Two electrons in FH₄¹¹⁺, with neighbouring nuclei 0.4 bohr apart

Nuclei of charges 9, 1, 1, 1 and 1 are fixed with the last four 0.4 bohr from the first, along ±x and ±y. In atomic units and in the continuum, an electron has h = −∇²/2 − Σ Zₖ/rₖ. Bound the lowest level E of H = h₁ + h₂ + 1/r₁₂.

Final and intermediate bounds are rounded outwards (lower ones down, upper ones up). Gaps come from the printed bounds.

1. The united atom. Sharing the kinetic energy and the repulsion as 9/13, 1/13, 1/13, 1/13, 1/13 makes H an average of ions of charge 13. Their bare ground state has ⟨r₁₂⟩ = 35/208, so Bazley's projection gives E ≥ −169 + min(208/35, 507/8) = −5707/35 ≥ −163.1.

2. The two lowest levels e₁ and e₂ of h. With K = (κ² − ∇²)/2, each 1/rₖ is K/κ on e^(−κrₖ) and at most K/(2κ) on its K-orthogonal complement (Coulomb Sturmians). In K's inner product their normalized overlap is S = (1 + κd)e^(−κd) at distance d. So h's nth level is at least −κ²/2 if Σ Zₖ + λₙ ≤ 2κ, where λₙ is the nth largest eigenvalue of SₖₗZₗ.
At κ = 11.1, S is at most 0.0642 (d = 0.4), 0.0137 (d = 0.4√2) and 0.0014 (d = 0.8), and λ₁ is at most the largest row sum with the weights 1, 0.072, 0.072, 0.072, 0.072:
nucleus 1: 9 + 0.288·0.0642 ≤ 9.019
nuclei 2, 3, 4 and 5: 1 + (9·0.0642 + 0.144·0.0137 + 0.072·0.0014)/0.072 ≤ 9.054
As 13 + 9.054 ≤ 2·11.1, e₁ ≥ −11.1²/2 ≥ −61.7.
At κ = 7.11, S, rounded up by less than 0.001, is 0.224, 0.090 and 0.023, and by interlacing λ₂ is at most the largest absolute row sum after removing nucleus 1:
nuclei 2, 3, 4 and 5: 1 + 2·0.090 + 0.023 = 1.203
As 13 + 1.203 ≤ 2·7.11, e₂ ≥ −25.3. Without repulsion, E ≥ −2·61.7 = −123.4.

3. Projecting on the unknown orbital. With Δ = e₂ − e₁, the dipole sum rule limits each coordinate's variance in h's ground state to 1/(2Δ), so ⟨r₁₂⟩ ≤ √(3/Δ) for two electrons in it. Bazley's bound 2e₁ + min(√(Δ/3), Δ) rises with both levels, so their lower bounds may stand in.
E ≥ −2·61.7 + min(√(36.4/3), 36.4) ≥ −120.0.

4. A trial state. Put both electrons in e^(−s) at nucleus 1, with s = 8.7r. Its kinetic energy is (1/2)·8.7², its self-repulsion is (5/8)·8.7, and its potential is 8.7·v(s), with v = 1/s − (1/s + 1)e^(−2s).
Charge 9 at the centre: v = 1.
Charge 4 at distance 0.4: s = 3.48 and v ≥ 0.28613.
So E ≤ 8.7² − 17.4·(9 + 4·0.28613) + (5/8)·8.7 ≤ −95.3.

Result: −120.0 ≤ E ≤ −95.3. Relative to the trial state's total binding, 95.3, the gaps are 71.1% (united atom), 29.5% (no repulsion) and 25.9% (sum rule). A Gaussian basis gives e₁ ≈ −50.5 and e₂ ≈ −18.7 (uncertified), with which step 3 would give −97.7. Every triplet lies above −61.7 − 25.3 = −87, so at least 8.3 above E.

Second case. Nuclei of charges 9, 1, 1, 1 and 1 are fixed with the last four 0.8 bohr from the first, along ±x and ±y.

1. The united atom. Sharing the kinetic energy and the repulsion as 9/13, 1/13, 1/13, 1/13, 1/13 makes H an average of ions of charge 13. Their bare ground state has ⟨r₁₂⟩ = 35/208, so Bazley's projection gives E ≥ −169 + min(208/35, 507/8) = −5707/35 ≥ −163.06.

2. The two lowest levels e₁ and e₂ of h.
At κ = 11.1, S is at most 0.0014 (d = 0.8), 0.0001 (d = 0.8√2) and 0.0001 (d = 1.6), and λ₁ is at most the largest row sum with the weights 1, 0.01, 0.01, 0.01, 0.01:
nucleus 1: 9 + 0.04·0.0014 ≤ 9.001
nuclei 2, 3, 4 and 5: 1 + (9·0.0014 + 0.02·0.0001 + 0.01·0.0001)/0.01 ≤ 2.261
As 13 + 9.001 ≤ 2·11.1, e₁ ≥ −11.1²/2 ≥ −61.61.
At κ = 7.01, S, rounded up by less than 0.001, is 0.025, 0.004 and 0.001, and by interlacing λ₂ is at most the largest absolute row sum after removing nucleus 1:
nuclei 2, 3, 4 and 5: 1 + 2·0.004 + 0.001 = 1.009
As 13 + 1.009 ≤ 2·7.01, e₂ ≥ −24.58. Without repulsion, E ≥ −2·61.61 = −123.22.

3. Projecting on the unknown orbital.
E ≥ −2·61.61 + min(√(37.03/3), 37.03) ≥ −119.71.

4. A trial state. Put both electrons in e^(−s) at nucleus 1, with s = 8.7r. Its kinetic energy is (1/2)·8.7², its self-repulsion is (5/8)·8.7, and its potential is 8.7·v(s), with v = 1/s − (1/s + 1)e^(−2s).
Charge 9 at the centre: v = 1.
Charge 4 at distance 0.8: s = 6.96 and v ≥ 0.14367.
So E ≤ 8.7² − 17.4·(9 + 4·0.14367) + (5/8)·8.7 ≤ −85.47.

Result: −119.71 ≤ E ≤ −85.47. Relative to the trial state's total binding, 85.47, the gaps are 90.8% (united atom), 44.2% (no repulsion) and 40.1% (sum rule). A Gaussian basis gives e₁ ≈ −45.50 and e₂ ≈ −15.27 (uncertified), with which step 3 would give −87.83.

Third case. Nuclei of charges 9, 1, 1, 1 and 1 are fixed with the last four 2 bohr from the first, along ±x and ±y.

1. The united atom. As in the last case.

2. The two lowest levels e₁ and e₂ of h.
At κ = 11.1, S is at most 0.0001 (d = 2), 0.0001 (d = 2√2) and 0.0001 (d = 4), and λ₁ is at most the largest row sum with the weights 1, 0.01, 0.01, 0.01, 0.01:
nucleus 1: 9 + 0.04·0.0001 ≤ 9.001
nuclei 2, 3, 4 and 5: 1 + (9·0.0001 + 0.02·0.0001 + 0.01·0.0001)/0.01 ≤ 1.091
As 13 + 9.001 ≤ 2·11.1, e₁ ≥ −11.1²/2 ≥ −61.61.
At κ = 7.01, S, rounded up by less than 0.001, is 0.001, 0.001 and 0.001, and by interlacing λ₂ is at most the largest absolute row sum after removing nucleus 1:
nuclei 2, 3, 4 and 5: 1 + 2·0.001 + 0.001 = 1.003
As 13 + 1.003 ≤ 2·7.01, e₂ ≥ −24.58. Without repulsion, E ≥ −2·61.61 = −123.22.

3. Projecting on the unknown orbital. As in the last case.

4. A trial state. Put both electrons in e^(−s) at nucleus 1, with s = 8.7r. Its kinetic energy is (1/2)·8.7², its self-repulsion is (5/8)·8.7, and its potential is 8.7·v(s), with v = 1/s − (1/s + 1)e^(−2s).
Charge 9 at the centre: v = 1.
Charge 4 at distance 2: s = 17.4 and v ≥ 0.057471.
So E ≤ 8.7² − 17.4·(9 + 4·0.057471) + (5/8)·8.7 ≤ −79.47.

Result: −119.71 ≤ E ≤ −79.47. Relative to the trial state's total binding, 79.47, the gaps are 105% (united atom), 55.1% (no repulsion) and 50.6% (sum rule). A Gaussian basis gives e₁ ≈ −42.50 and e₂ ≈ −12.14 (uncertified), with which step 3 would give −81.82.